Density-matrix conditions for [4]radialene in the Pariser–Parr–Pople model

The molecule is C₈H₈, with the SMILES C=C1C(=C)C(=C)C1=C. Its eight carbons, numbered in that order, have one π orbital each, and the eight bonds are 1–2–3–4, 5–6, 7–8, 2–7, 3–5 and 5–7. The Hamiltonian is H = −Σ tᵢⱼhᵢⱼ + U Σ nᵢ↑nᵢ↓ + Σ Vᵢⱼ(nᵢ − 1)(nⱼ − 1), where hᵢⱼ = Σσ (c†ᵢσ cⱼσ + h.c.) hops along a bond. The hopping tᵢⱼ is 2.2 eV on 2–3, 2–7, 3–5 and 5–7, and 2.6 eV on the other bonds, with U = 11.26 eV. The geometry is idealized as flat, with bonds of 1.4 Å, regular rings and radial bonds from the rings. The last sum has each pair of atoms once. At r Å apart, Vᵢⱼ is Ohno's form U/√(1 + (Ur/14.4)²) rounded to 0.01 eV, which at the shortest distances gives 7.59 eV at 1.40 Å, 6.11 eV at 1.98 Å and 4.99 eV at 2.59 Å.

We bound E₀, the lowest energy of this finite lattice model with eight π electrons and any spin, by minimizing ⟨H⟩ under conditions that every two-electron density matrix obeys. The dual solutions are verified in interval arithmetic.

Bounds are rounded outwards (lower ones down, upper ones up). Gaps, gains and their percentages come from the printed numbers.

The Hückel levels are ±5.606, ±2.600 (twice) and ±1.206 eV, so eight free electrons close a shell below a gap of 2.412 eV. The best determinant found gives E₀ ≤ −15.994 eV and a Lanczos vector of spin 0 over 4900 determinants gives E₀ ≤ −17.301 eV, a correlation energy of 1.307 eV.

Averaged over spin rotations and the eight permutations of the atoms that preserve H, the one- and two-electron density matrices have 189 distinct entries, which fix ⟨H⟩ and are tied by ⟨Σnᵢ⟩ = 8 and ⟨c†c(Σnᵢ − 8)⟩ = 0. Condition D asks for ⟨A†A⟩ ≥ 0 for every combination A of products cc, which gives blocks of 36 singlet and 28 triplet pairs. Alone, it lets all 28 electron pairs take the ground state of two electrons with the one-body terms divided by 7, after the products of charges are expanded. That energy is at least −7.4782 eV for a singlet and −7.4268 eV for a triplet, so E₀ ≥ 150.52 + 28×(−7.4782) = −58.8696 eV. This puts 4.17 electrons in one orbital.

Q does the same for c†c†, and G for c†c less a constant, with 64 charge and 64 spin operators. T1 and T2 ask for ⟨A†A + AA†⟩ ≥ 0 with A made of ccc or of c†cc, in which three-electron terms cancel; T2 has 512 spin-½ and 224 spin-3/2 operators. Symmetry splits the blocks further.

conditions | largest block | seconds | E₀ ≥ | gap/correlation energy
DQ | 12 | 0.2 | −39.081 | 1666%
DG | 16 | 0.5 | −17.459 | 12%
DQG | 16 | 0.6 | −17.446 | 11%
DQG + T1 | 42 | 1.7 | −17.350 | 3.7%
DQG + T2 terms within a bond | 16 | 0.7 | −17.446 | 11%
DQG + T2 terms on any two atoms | 44 | 1.1 | −17.384 | 6.4%
DQG + T1 + T2 | 128 | 11 | −17.324 | 1.8%

The optima found violate the missing conditions by these lowest eigenvalues, for A with a unit vector of coefficients over distinct products of spin orbitals.

optimum | Q (singlet, triplet) | G (charge, spin) | T1 (spin ½, 3/2) | T2 (spin ½, 3/2)
D | −1.9, −1.9 | −7.5, −12 | −2.6, −2.6 | −12, −12
DQ | imposed | −3.0, −1.9 | −0.50, −0.50 | −3.0, −1.9
DG | −0.021, −0.0026 | imposed | −0.023, −0.013 | −0.036, −0.019
DQG | imposed | imposed | −0.019, −0.011 | −0.032, −0.017
DQG + T1 | imposed | imposed | imposed | −0.0030, −0.0012

A most violated T2 operator at the DQG optimum has 0%, 27% and 73% of its weight on one, two and three atoms. Of the 0.122 eV that T1 and T2 gain together, T1 alone brings 79% and T2 within bonds 0%. Taking one block out of DQG lowers its unrounded bound (in eV) by 9.893 for G's charge block, 0.175 for G's spin block, 0.011 for D's singlets, 0.011 for Q's singlets, 0.001 for D's triplets and 0.001 for Q's triplets. Some of the uncertified optimal moments compare with the symmetry-averaged trial state's as follows.

moment | DQ | DQG | all five | trial state
⟨n₁↑n₁↓⟩ | 0.000 | 0.158 | 0.163 | 0.165
⟨n₂↑n₂↓⟩ | 0.000 | 0.183 | 0.190 | 0.190
⟨h₁₂⟩ | 0.000 | 1.691 | 1.716 | 1.723
⟨h₂₃⟩ | 0.000 | 0.573 | 0.552 | 0.546
⟨S₁·S₂⟩ | 0.000 | −0.420 | −0.418 | −0.419
⟨S₂·S₃⟩ | 0.000 | −0.061 | −0.050 | −0.048
natural occupation 3 | 1.000 | 1.931 | 1.937 | 1.939
natural occupation 4 | 1.000 | 1.869 | 1.885 | 1.890
natural occupation 5 | 1.000 | 0.131 | 0.115 | 0.110
natural occupation 6 | 1.000 | 0.069 | 0.063 | 0.061

As the electron number N varies, the first three rungs give these lower bounds.

N | best determinant | trial spin | E₀ ≤ | DQ | DG | DQG | last gap/correlation energy
6 | −13.775 | 0 | −14.799 | −22.068 | −15.094 | −14.967 | 16%
7 | −17.628 | 1/2 | −18.588 | −32.877 | −19.190 | −19.012 | 44%
8 | −15.994 | 0 | −17.301 | −39.081 | −17.459 | −17.446 | 11%
9 | −6.368 | 1/2 | −7.328 | −21.617 | −8.120 | −7.752 | 44%
10 | 8.745 | 0 | 7.721 | 0.452 | 7.008 | 7.553 | 16%